Quantum energy of scalar vibrations on a three-dimensional net with coordination 5 and 6 at T = 1/2

The infinite net has sites A, B, C and D in each cell (r₁,r₂,r₃). The bonds are A–B, A–B(0,1,0), A–B(0,0,−1), A–D, A–D(0,0,−1), A–D(0,−1,−1), B–C, B–C(0,1,0), B–C(0,0,−1), C–D(−1,0,0), C–D(−1,−1,0) and their translates, where a bare letter means cell 0. Each site has one displacement u, with mass 1 on A, B and 2 on C, D and a pinning energy (1/2)u². Bonds have energy ½κ(u − u′)², with κ = 1 on every bond. With ħ and Boltzmann's constant 1, bound W, the excess of the quantum over the classical mean energy per mode.

Bounds are rounded outwards (lower ones down, upper ones up), and the gaps between them come from the printed numbers.

W is the mean of g = T(y coth y − 1), y = √x, over the eigenvalues x = ω² of D, the matrix of force constants with each row divided by the mass of its site. As a sum of 2Tx/(x + ν²) over Matsubara frequencies ν, g(x) has derivatives of alternating sign. The absolute entries of D map the site weights (3, 3, 1, 1) to (33, 33, 17/2, 17/2), at most 11 times as much, so x ≤ 11, and pinning gives x ≥ 1/2.

Each of the two sites A and B has three springs to mass 2 and three springs to mass 1, so Dᵢᵢ = 7 and (D²)ᵢᵢ = 7² + 3×1/2 + 3×1 = 107/2.
Each of the two sites C and D has two springs to mass 2 and three springs to mass 1, so Dᵢᵢ = 3 and (D²)ᵢᵢ = 3² + 2×1/4 + 3×1/2 = 11.

For k = 0, 1, …, the moments mₖ = ⟨xᵏ⟩ begin 1, 5, 129/4, 965/4, 31375/16, 268185/16, 4742619/32, 42981399/32. The means of (11 − x)xᵏ begin 6, 91/4, 227/2, 11085/16, 19235/4, 1157451/32. Those of (x − 1/2)xᵏ begin 9/2, 119/4, 1801/8, 29445/16, 504995/32, 2237217/16, and with both factors 79/4, 817/8, 10177/16, 142795/32.

A Gauss, Radau or Lobatto rule replaces the spectrum by a few weighted nodes with the same moments up to order K, fixing none, one or both ends of x's range as nodes. The others are the roots of a polynomial that is orthogonal under the weight which vanishes at those ends. The rule integrates a Hermite interpolant of g, whose remainder has one sign, so rules with a node at 1/2 give lower bounds and the others upper bounds.
K = 1: Lobatto gives (4/7) g(1/2) + (3/7) g(11) ≈ 0.046 + 0.498, so W ≥ 0.544.
   Gauss gives g(5), so W ≤ 0.644.
K = 2: Radau gives (29/110) g(1/2) + (81/110) g(119/18) ≈ 0.0213 + 0.5896, so W ≥ 0.610.
   Radau gives (144/173) g(91/24) + (29/173) g(11) ≈ 0.428 + 0.195, so W ≤ 0.623.
K = 3: Lobatto gives 0.1687 g(1/2) + 0.7254 g(817/158) + 0.1059 g(11) ≈ 0.0136 + 0.4797 + 0.1231, so W ≥ 0.6164.
   Gauss, from the roots of 116x² − 1280x + 2659, gives 0.594325 g(2.77543) + 0.4056753 g(8.259054) ≈ 0.234581 + 0.383820, so W ≤ 0.6185.
K = 4: Radau, from the roots of 4096x² − 50686x + 130177, gives 0.0835364 g(1/2) + 0.597892 g(3.63762) + 0.318572 g(8.73689) ≈ 0.00674 + 0.29693 + 0.31409, so W ≥ 0.61776.
   Radau, from the roots of 10460x² − 100784x + 184271, gives 0.503258 g(2.45275) + 0.444923 g(7.18243) + 0.0518185 g(11) ≈ 0.17840 + 0.37937 + 0.06025, so W ≤ 0.61802.
K = 5: Lobatto, from the roots of 90996x² − 988732x + 2182031, gives 0.051593 g(1/2) + 0.537087 g(3.07991) + 0.3747358 g(7.785756) + 0.0365839 g(11) ≈ 0.004163 + 0.231792 + 0.339401 + 0.042535, so W ≥ 0.617891.
   Gauss, from the roots of 35372x³ − 606600x² + 3011475x − 4028020, gives 0.401694 g(2.15653) + 0.394575 g(5.65525) + 0.203731 g(9.33738) ≈ 0.127129 + 0.280016 + 0.210790, so W ≤ 0.617935.

Gaps are relative to the last row's midpoint, W ≈ 0.618.
K | W ≥ | W ≤ | gap/W
6 | 0.6179182 | 0.6179245 | 0.0010%
7 | 0.6179206 | 0.6179218 | 0.00019%
8 | 0.61792123 | 0.61792141 | 2.9×10⁻⁵%
These rules and 16 exact moments took 0.1 s. The Wigner–Kirkwood series begins 5/6 − 43/120 + 193/756 − 1255/6048 ≈ 0.5228. At K = 8, knowing only x ≤ 22 gives W ≤ 0.61792154, and having no ceiling W ≤ 0.61792174, which multiply the gap by 1.7 and 2.8. A floor of 0 in place of 1/2 gives W ≥ 0.61792118, which multiplies it by 1.3.

The derivatives of √x and ln x alternate too, so the K = 8 rules put the zero-point energy per mode at 1.07471 ≤ ⟨ω⟩/2 ≤ 1.07493. Applied to T ln(2 sinh y), which includes the classical T ln(ω/T), they give the whole free energy per mode, 1.06094 ≤ f ≤ 1.06159.